CH₂⁷⁺ as an isosceles triangle with an apex of 90°, lowest π state: a lower bound from the local energy of a combination of Slater functions

An electron moves around these fixed nuclei, with positions (x, y, z) in bohr:
  1: charge 6 at (−0.005, 0, 0)
  2: charge 1 at (0.561, 0.566, 0)
  3: charge 1 at (0.561, −0.566, 0)
E is the lowest level that is odd in z. In atomic units, without the constant repulsion between the nuclei, H = −∇²/2 + V, where V is the sum over the nuclei of −(charge)/(distance from the nucleus). The lowest such state is χ = z times a positive function, as it has no nodes beyond those that its symmetry forces. Since ∇²χ = 0, ∇²(χf) = χΔf, where Δf = ∇²f + 2∇χ·∇f/χ.
A variational calculation with many Gaussians gives E ≈ −6.522 (computed). The task is to prove a lower bound without a basis set.

Terms that are alike share a coefficient, and are written as sums:
  Σ is over all the nuclei
  Σ_A is over nucleus 1
  Σ_B is over nuclei 2 and 3
  Σ_K is over the pairs (1, 2) and (1, 3), 0.80 apart
  Σ_L is over the pair (2, 3), 1.1 apart
  Σ_T is over the triple (1, 2, 3)
Inside a sum, a, b and d are the electron's distances from the first, second and third nucleus. So |∇a| = 1 and Δa = 4/a, and c = ∇a·∇b is the cosine of the angle between the directions to the two nuclei. Also r² = x² + y² + z².

For a positive function P, which may have cusps but no kink across a surface, the local energy of φ = χP is
  W = Hφ/φ = V − ΔP/(2P).
For any state ψ of this symmetry, integration by parts gives ⟨ψ|H − W|ψ⟩ = ∫|∇ψ − ψ∇φ/φ|²/2 ≥ 0, so E ≥ inf W (Barta's inequality). If P is a linear combination of fixed functions, W ≥ a given bound is one linear constraint on the coefficients for each point, so the best bound comes from linear programs, and needs no integrals. Only a few constraints are active. Adding a multiple of f to P changes W at the rate ((V − W)f − Δf/2)/P. The sum of these rates, weighted by the active constraints' Lagrange multipliers, is the rate at which the best bound starts to change, so it gives the coefficient's sign. The exception is an f that outgrows P far away, as a negative coefficient would then make P negative. Limits are for ε → 0⁺. Where W diverges, the constraint is that its leading coefficient is not negative, and the rates are those of that coefficient. The rates use the printed coefficients. Multipliers and optimized values are only computed. The multipliers add up to 1, apart from those where W diverges, and negligible ones are left out. “Proved” means that P > 0 and W ≥ the bound were verified for all configurations by interval arithmetic on boxes, with 1/r as a coordinate far away, and with each pole bounded through its coefficient. Proved bounds are rounded down, and the gaps and their percentages come from the bounds and E as printed.

Far away, W tends to −k²/2 if P falls off as exp(−kr), so the bound can only approach E if k ≤ √(−2E) ≈ 3.61. Start with equal orbitals on all the nuclei, P = Σ(exp(−3.2a)). At a nucleus, W has a pole with coefficient 6.4/P minus the charge. For one nucleus of each kind:
  nucleus 1: P ≈ 1.154, coefficient −0.454
  nucleus 2: P ≈ 1.104, coefficient 4.797
A negative pole leaves W unbounded below, so this gives no bound.

Each new term comes from a scan of simple ones, with exponents and constants sized from the variational calculation. Every candidate in turn is added, with all the coefficients roughly optimized, and is set aside if that fails or makes them very large. One of the rest is picked by how close its bound comes to the computed E, with a penalty for a long formula. The other candidates shown are sampled afterwards, favouring those that gain, but leaving out any that beat it or nearly tie. Pairs of the candidates shown are tried too, though some may be skipped. A pair is kept only if it looks clearly better than those tried that include the term picked and have no tiny coefficient. The search also tries dropping a term that it added earlier. These tries are reported only when they are adopted.

Round 1. About 80 candidates are tried for a term βf, including these:
  f = Σ_L((a − b)² exp(−1.6a − 1.6b)), Δf = Σ_L((8(a − b)/a − 6.4(a − b)²/a − 8(a − b)/b − 6.4(a − b)²/b + 4(1 − c) + 5.12(1 + c)(a − b)²) exp(−1.6a − 1.6b)).
  f = exp(−6√(1 + r²)), Δf = (36r²/(1 + r²) + 6r²/((1 + r²)√(1 + r²)) − 30/√(1 + r²)) exp(−6√(1 + r²)).
  f = Σ_L((a² − b²) exp(−6a) + (b² − a²) exp(−6b)), Δf = Σ_L((−48a + 24b²/a + 36a² − 36b² + 24bc) exp(−6a) + (24a²/b − 48b − 36a² + 24ac + 36b²) exp(−6b)).
  f = Σ_T(exp(−1.1a − 1.1b − 1.1d)).
  f = Σ_L(exp(−3.2b)/(2 + a) + exp(−3.2a)/(2 + b)), Δf = Σ_L((−12.8/(a(2 + b)) + 10.24/(2 + b) − 4/(b(2 + b)²) + 6.4c/(2 + b)² + 2/(2 + b)³) exp(−3.2a) + (−12.8/(b(2 + a)) + 10.24/(2 + a) − 4/(a(2 + a)²) + 6.4c/(2 + a)² + 2/(2 + a)³) exp(−3.2b)).
  f = Σ_K(exp(−3.2a)/(2 + b)), Δf = Σ_K((−12.8/(a(2 + b)) + 10.24/(2 + b) − 4/(b(2 + b)²) + 6.4c/(2 + b)² + 2/(2 + b)³) exp(−3.2a)).
With all the coefficients optimized again:
  f | best β | bound
  Σ_L((a − b)² exp(−1.6a − 1.6b)) | no bound
  exp(−6√(1 + r²)) | −72 | −11.9
  Σ_L((a² − b²) exp(−6a) + (b² − a²) exp(−6b)) | no bound
  Σ_T(exp(−1.1a − 1.1b − 1.1d)) | −0.81 | −12.4
  Σ_L(exp(−3.2b)/(2 + a) + exp(−3.2a)/(2 + b)) | −1.6 | −10.1
  Σ_K(exp(−3.2a)/(2 + b)) | 19 | −7.0
Keep Σ_K(exp(−3.2a)/(2 + b)), so that P = Σ(exp(−3.2a)) + β Σ_K(exp(−3.2a)/(2 + b)).
With β = 20, E ≥ −7.01 is proved, which leaves a gap of 0.49 to the computed E.
At the optimum, the active constraint is:
  (1) (0.6, 0, 0.3), 0.64 from nuclei 2 and 3: multiplier 1

Round 2. About 80 candidates are tried for a term γf, including these:
  f = Σ_K((a − b)² exp(−1.6a − 1.6b)), Δf = Σ_K((8(a − b)/a − 6.4(a − b)²/a − 8(a − b)/b − 6.4(a − b)²/b + 4(1 − c) + 5.12(1 + c)(a − b)²) exp(−1.6a − 1.6b)).
  f = Σ_K((b − a) exp(−3.2b)), Δf = Σ_K((−4/a + 4/b − 19.2 + 12.8a/b − 10.24a + 10.24b + 6.4c) exp(−3.2b)).
  f = y² exp(−3.2√(1 + r²))/(1 + r²), Δf = (2/(1 + r²) − 28.8y²/((1 + r²)√(1 + r²)) − 18y²/(1 + r²)² + 10.24r²y²/(1 + r²)² + 16r²y²/((1 + r²)²√(1 + r²)) + 8r²y²/(1 + r²)³) exp(−3.2√(1 + r²)).
  f = y² exp(−3.2√(0.5 + r²))/(0.5 + r²), Δf = (2/(0.5 + r²) − 28.8y²/((0.5 + r²)√(0.5 + r²)) − 18y²/(0.5 + r²)² + 10.24r²y²/(0.5 + r²)² + 16r²y²/((0.5 + r²)²√(0.5 + r²)) + 8r²y²/(0.5 + r²)³) exp(−3.2√(0.5 + r²)).
With all the coefficients optimized again:
  f | rate at (1) | best γ | bound
  Σ_K((a − b)² exp(−1.6a − 1.6b)) | −0.17 | −2.3 | −6.72
  Σ_K((b − a) exp(−3.2b)) | 0.27 | 0.78 | −6.79
  y² exp(−3.2√(1 + r²))/(1 + r²) | −0.0069 | −3.9 | −6.97
  y² exp(−3.2√(0.5 + r²))/(0.5 + r²) | −0.022 | −2.1 | −6.95
Keep Σ_K((a − b)² exp(−1.6a − 1.6b)), so that P = Σ(exp(−3.2a)) + β Σ_K(exp(−3.2a)/(2 + b)) + γ Σ_K((a − b)² exp(−1.6a − 1.6b)).
With γ = −2.3 and β = 20, E ≥ −6.72 is proved, which leaves a gap of 0.20.
At the optimum, the active constraints are:
  (1) (−0.1, 0, 0.7), 0.71 from nucleus 1: multiplier 0.78
  (2) (0.9, 0, 0), 0.66 from nuclei 2 and 3: multiplier 0.22

Round 3. About 80 candidates are tried for a term δf, including these:
  f = Σ_L(exp(−3.2b)/(0.5 + a) + exp(−3.2a)/(0.5 + b)), Δf = Σ_L((−12.8/(a(0.5 + b)) + 10.24/(0.5 + b) − 4/(b(0.5 + b)²) + 6.4c/(0.5 + b)² + 2/(0.5 + b)³) exp(−3.2a) + (−12.8/(b(0.5 + a)) + 10.24/(0.5 + a) − 4/(a(0.5 + a)²) + 6.4c/(0.5 + a)² + 2/(0.5 + a)³) exp(−3.2b)).
  f = Σ_K((a + b)² exp(−1.6a − 1.6b)), Δf = Σ_K((8(a + b)/a − 6.4(a + b)²/a + 8(a + b)/b − 6.4(a + b)²/b + 4(1 + c) − 12.8(1 + c)(a + b) + 5.12(1 + c)(a + b)²) exp(−1.6a − 1.6b)). It outgrows P far away, so δ ≥ 0.
  f = Σ_K(exp(−3.2a − 1.6b)), Δf = Σ_K((−12.8/a − 6.4/b + 2.56(5 + 4c)) exp(−3.2a − 1.6b)).
  f = exp(−3.2√(0.5 + r²)), Δf = (10.24r²/(0.5 + r²) + 3.2r²/((0.5 + r²)√(0.5 + r²)) − 16/√(0.5 + r²)) exp(−3.2√(0.5 + r²)).
With all the coefficients optimized again:
  f | rates at (1), (2) | weighted sum | best δ | bound
  Σ_L(exp(−3.2b)/(0.5 + a) + exp(−3.2a)/(0.5 + b)) | −0.076, 0.91 | 0.14 | 0.65 | −6.698
  Σ_K((a + b)² exp(−1.6a − 1.6b)) | −0.16, −0.068 | −0.14 | no gain (meaning under about 1% of what is left to gain)
  Σ_K(exp(−3.2a − 1.6b)) | −0.039, −0.0022 | −0.031 | −2.4 | −6.661
  exp(−3.2√(0.5 + r²)) | 0.030, 0.00011 | 0.023 | 1.1 | −6.704
Keep Σ_K(exp(−3.2a − 1.6b)), so that P = Σ(exp(−3.2a)) + β Σ_K(exp(−3.2a)/(2 + b)) + γ Σ_K((a − b)² exp(−1.6a − 1.6b)) + δ Σ_K(exp(−3.2a − 1.6b)).
With δ = −2.4, γ = −3 and β = 20, E ≥ −6.663 is proved, which leaves a gap of 0.14.
At the optimum, the active constraints are:
  (1) (−0.1, 0, 0.5), 0.51 from nucleus 1: multiplier 0.68
  (2) (0.8, 0.1, 0), 0.52 from nucleus 2: multiplier 0.32

Round 4. So far k = 3.2. Try other values in P = Σ(exp(−ka)) + β Σ_K(exp(−ka)/(2 + b)) + γ Σ_K((a − b)² exp(−0.5ka − 0.5kb)) + δ Σ_K(exp(−ka − 0.5kb)), optimizing the coefficients for each:
  k = 2.6: set aside (meaning that the optimization failed, or made a coefficient far larger)
  k = 2.8: set aside
  k = 3.1: set aside
  k = 3.2: −6.661
  k = 3.3: set aside
  k = 3.6: −7.183
So k stays at 3.2.

Round 5. About 80 candidates are tried for a term ηf, including these:
  f = Σ_K(exp(−2.56a − 0.64b)), Δf = Σ_K((−10.24/a − 2.56/b + 0.4096(17 + 8c)) exp(−2.56a − 0.64b)).
  f = Σ_K(ab exp(−3a − 3b)), Δf = Σ_K((4a/b + 4b/a − 6a(3 + c) − 6b(3 + c) + 2c + 18ab(1 + c)) exp(−3a − 3b)).
  f = Σ_K(b exp(−3.2a)), Δf = Σ_K((4/b − 12.8b/a + 10.24b − 6.4c) exp(−3.2a)). It outgrows P far away, so η ≥ 0.
  f = Σ_K((a + b)² exp(−1.6a − 1.6b)). It outgrows P far away, so η ≥ 0.
  f = exp(−6√(0.5 + r²)), Δf = (36r²/(0.5 + r²) + 6r²/((0.5 + r²)√(0.5 + r²)) − 30/√(0.5 + r²)) exp(−6√(0.5 + r²)).
  f = Σ_A(a exp(−10a)), Δf = Σ_A((4/a − 60 + 100a) exp(−10a)).
  f = Σ_L(exp(−1.6a − 1.6b)), Δf = Σ_L((−6.4/a − 6.4/b + 5.12(1 + c)) exp(−1.6a − 1.6b)).
With all the coefficients optimized again:
  f | rates at (1), (2) | weighted sum | best η | bound
  Σ_K(exp(−2.56a − 0.64b)) | −0.030, 0.034 | −0.0095 | −0.38 | −6.659
  Σ_K(ab exp(−3a − 3b)) | −0.0019, 0.035 | 0.0099 | 10 | −6.616
  Σ_K(b exp(−3.2a)) | 0.046, −0.32 | −0.071 | no gain
  Σ_K((a + b)² exp(−1.6a − 1.6b)) | −0.66, −0.52 | −0.62 | no gain
  exp(−6√(0.5 + r²)) | 0.0057, −0.0022 | 0.0032 | 11 | −6.628
  Σ_A(a exp(−10a)) | −0.0072, −0.0037 | −0.0061 | −2.0 | −6.652
  Σ_L(exp(−1.6a − 1.6b)) | −0.066, 0.60 | 0.15 | 0.47 | −6.635
Keep Σ_K(ab exp(−3a − 3b)), so that P = Σ(exp(−3.2a)) + β Σ_K(exp(−3.2a)/(2 + b)) + γ Σ_K((a − b)² exp(−1.6a − 1.6b)) + δ Σ_K(exp(−3.2a − 1.6b)) + η Σ_K(ab exp(−3a − 3b)).
With η = 10, δ = −2.1, γ = −1.87 and β = 22.7, E ≥ −6.619 is proved, which leaves a gap of 0.097.
At the optimum, the active constraints are:
  (1) (0, 0, 0.7), 0.70 from nucleus 1: multiplier 0.89
  (2) (0.5, 0, 0), 0.51 from nucleus 1: multiplier 0.08
  (3) (0.46, 0.42, 0), 0.18 from nucleus 2: multiplier 0.03

Round 6. About 80 candidates are tried for a term ζf, including these:
  f = Σ_A(a exp(−10a)).
  f = y² exp(−3.2√(0.5 + r²))/(0.5 + r²).
  f = exp(−6√(1 + r²)).
  f = Σ_B(exp(−6a)), Δf = Σ_B((36 − 24/a) exp(−6a)).
  f = Σ_K(a² exp(−3.2b)), Δf = Σ_K((10 − 12.8a²/b + 10.24a² − 12.8ac) exp(−3.2b)). It outgrows P far away, so ζ ≥ 0.
  f = Σ_K(b exp(−3.2a)). It outgrows P far away, so ζ ≥ 0.
  f = z² exp(−3.2√(0.5 + r²))/(0.5 + r²), Δf = (6/(0.5 + r²) − 28.8z²/((0.5 + r²)√(0.5 + r²)) − 18z²/(0.5 + r²)² + 10.24r²z²/(0.5 + r²)² + 16r²z²/((0.5 + r²)²√(0.5 + r²)) + 8r²z²/(0.5 + r²)³) exp(−3.2√(0.5 + r²)).
With all the coefficients optimized again:
  f | rates at (1), (2), (3) | weighted sum | best ζ | bound
  Σ_A(a exp(−10a)) | −0.0056, −0.0060, −0.0068 | −0.0057 | −2.4 | −6.605
  y² exp(−3.2√(0.5 + r²))/(0.5 + r²) | −0.024, −0.021, 0.0074 | −0.023 | −0.82 | −6.597
  exp(−6√(1 + r²)) | 0.00066, 0.00016, −0.00076 | 0.00058 | 44 | −6.598
  Σ_B(exp(−6a)) | −0.021, −0.095, 4.7 | 0.11 | 0.30 | −6.594
  Σ_K(a² exp(−3.2b)) | −0.14, −0.50, −0.19 | −0.17 | no gain
  Σ_K(b exp(−3.2a)) | 0.050, −0.46, −0.91 | −0.020 | no gain
  z² exp(−3.2√(0.5 + r²))/(0.5 + r²) | 0.061, −0.064, −0.057 | 0.047 | 0.27 | −6.605
Keep Σ_B(exp(−6a)), so that P = Σ(exp(−3.2a)) + β Σ_K(exp(−3.2a)/(2 + b)) + γ Σ_K((a − b)² exp(−1.6a − 1.6b)) + δ Σ_K(exp(−3.2a − 1.6b)) + η Σ_K(ab exp(−3a − 3b)) + ζ Σ_B(exp(−6a)).
With ζ = 0.3, η = 12, δ = −2.9, γ = −2.51 and β = 27.7, E ≥ −6.595 is proved, which leaves a gap of 0.073.

In all, P = Σ(exp(−3.2a)) + 27.7 Σ_K(exp(−3.2a)/(2 + b)) − 2.51 Σ_K((a − b)² exp(−1.6a − 1.6b)) − 2.9 Σ_K(exp(−3.2a − 1.6b)) + 12 Σ_K(ab exp(−3a − 3b)) + 0.3 Σ_B(exp(−6a))
gives E ≥ −6.595. The gap is 1.1% of the binding energy, −E.